Stark shift of trifluoromethyl formate at 30 kV/cm

Treat trifluoromethyl formate (SMILES O=COC(F)(F)F), with the dihedral O–C–O–C near 0°, as a rigid rotor with principal axes a, b and c, ignoring nuclear spin and any torsion or inversion (whose tunnelling can average away a component of a real dipole). Its calculated dipole (B3LYP/def2-SVPD) is 0.55 D along the a axis and 2.03 D along the b axis. With no angular momentum about the field, a state is a function of the field's direction n = (x, y, z) in the frame (a, b, c). In GHz, with its rounded rotational constants, a coupling of 0.5034 per D·kV/cm and L = −i n×∇ on the unit sphere,

H = 5.03 L_x² + 2.16 L_y² + 2.058 L_z² − 8.3x − 30.7y.

Bound its lowest eigenvalue E, and how well 30 kV/cm orients the dipole. All claims are about this model, not about experiment.

Bounds, including derived ones and any figure marked "at least", are rounded outwards (lower ones down, upper ones up), and the field term's minimum is rounded down. Gaps and percentages come from the printed bounds.

The field term alone gives E ≥ −31.8023. To use the kinetic energy, take Barta's bound E ≥ min Hψ/ψ with ψ = exp(k·n). The linear part of this local energy is (4.218k_x − 8.3)x + (7.088k_y − 30.7)y, when k_z = 0, and the rest is −5.03(n×k)_x² − 2.16(n×k)_y² − 2.058(n×k)_z². Cancelling the linear part, with k ≈ (1.97, 4.33, 0), proves E ≥ −102.8, worse than before. The better choice k = (0.5, 1.56, 0) has

Hψ/ψ ≈ −6.191x − 19.643y − 5.008x² + 3.21xy − 0.515y² − 12.781z².

Add 12.79(x² + y² + z² − 1), which is zero, and complete the squares:

7.782(x + 0.2063y − 0.3978)² + 11.94(y − 0.7688)² + 0.008992z² − 21.081.

Done in exact fractions, this gives E ≥ −21.09.

From above, k = (0.7, 2, 0) has |⟨n⟩| = coth 2|k| − 1/(2|k|) = 0.764452, with |k| = 2.11896, and energy (0.764452/2.11896)(2.109·0.7² + 3.544·2² − 8.3·0.7 − 30.7·2). Hence E ≤ −18.76.

For a convergent ladder, keep the spherical harmonics up to J, and within the rest replace the field term by its minimum, about −31.8023. That lowers H and leaves only shell J + 1 coupled; higher shells lie above 2.058(J + 2)(J + 3) − 31.8023. At J = 0 the coupled levels solve E = −8.3²/[3(−27.58 − E)] − 30.7²/[3(−24.71 − E)], the rest of shell 1 lies at −24.61, and the bound is the least of all these.

J | lower | Ritz (upper) | gap/|E| | time
0 | −35 | 0 | 185% | 5 ms
1 | −27 | −15 | 63% | 5 ms
2 | −19.9 | −18.4 | 7.9% | 6 ms
3 | −18.966 | −18.897 | 0.36% | 7 ms
4 | −18.9341 | −18.9318 | 0.012% | 7 ms
5 | −18.933326 | −18.933280 | 0.00024% | 8 ms
6 | −18.933314 | −18.933312 | 1.1×10⁻⁵% | 10 ms

So the exponentials miss E by 11% from below and 0.92% from above, and the ladder passes them at J = 2 and J = 3. Second-order perturbation theory, −(8.3²/4.218 + 30.7²/7.088)/3 = −49.8, is too low by at least 30. Harmonic libration about the field, with quanta 11.44 and 17.54, gives half their sum less 31.8023, or −17.31, too high by at least 1.6. Taken alone, the dipole along a gives [−3.5088, −3.5087] and the dipole along b gives [−17.920, −17.919]; their sum is too low by at least 2.4.

E is concave in the field, and its slope against the relative field is −√(8.3² + 30.7²)⟨cos⟩, for the angle between dipole and field. At 29.7 and 30.3 kV/cm it is at least −18.68848 and −19.17853, against at most −18.93331 midway. So (−18.68848 + 18.93331)/0.01 ≤ √(8.3² + 30.7²)⟨cos⟩ ≤ (−18.93331 + 19.17853)/0.01, and for trifluoromethyl formate ⟨cos⟩ lies in [0.7698, 0.7711]. The last Ritz state has ⟨n⟩ = (0.239, 0.733, 0), uncertified, for a dipole along (0.261, 0.965, 0). The next eigenvalue of this H, 4.218 above E without a field, lies in [−7.939391, −7.939376] by the last row's matrices, which is 10.9939 to 10.9940 above it.

Gaps and ratios use the printed bounds unless stated. Intermediate decimals and uncertified values are each rounded from full precision. The comparisons with E use the table's best bounds, which are tighter than the worked exponentials'.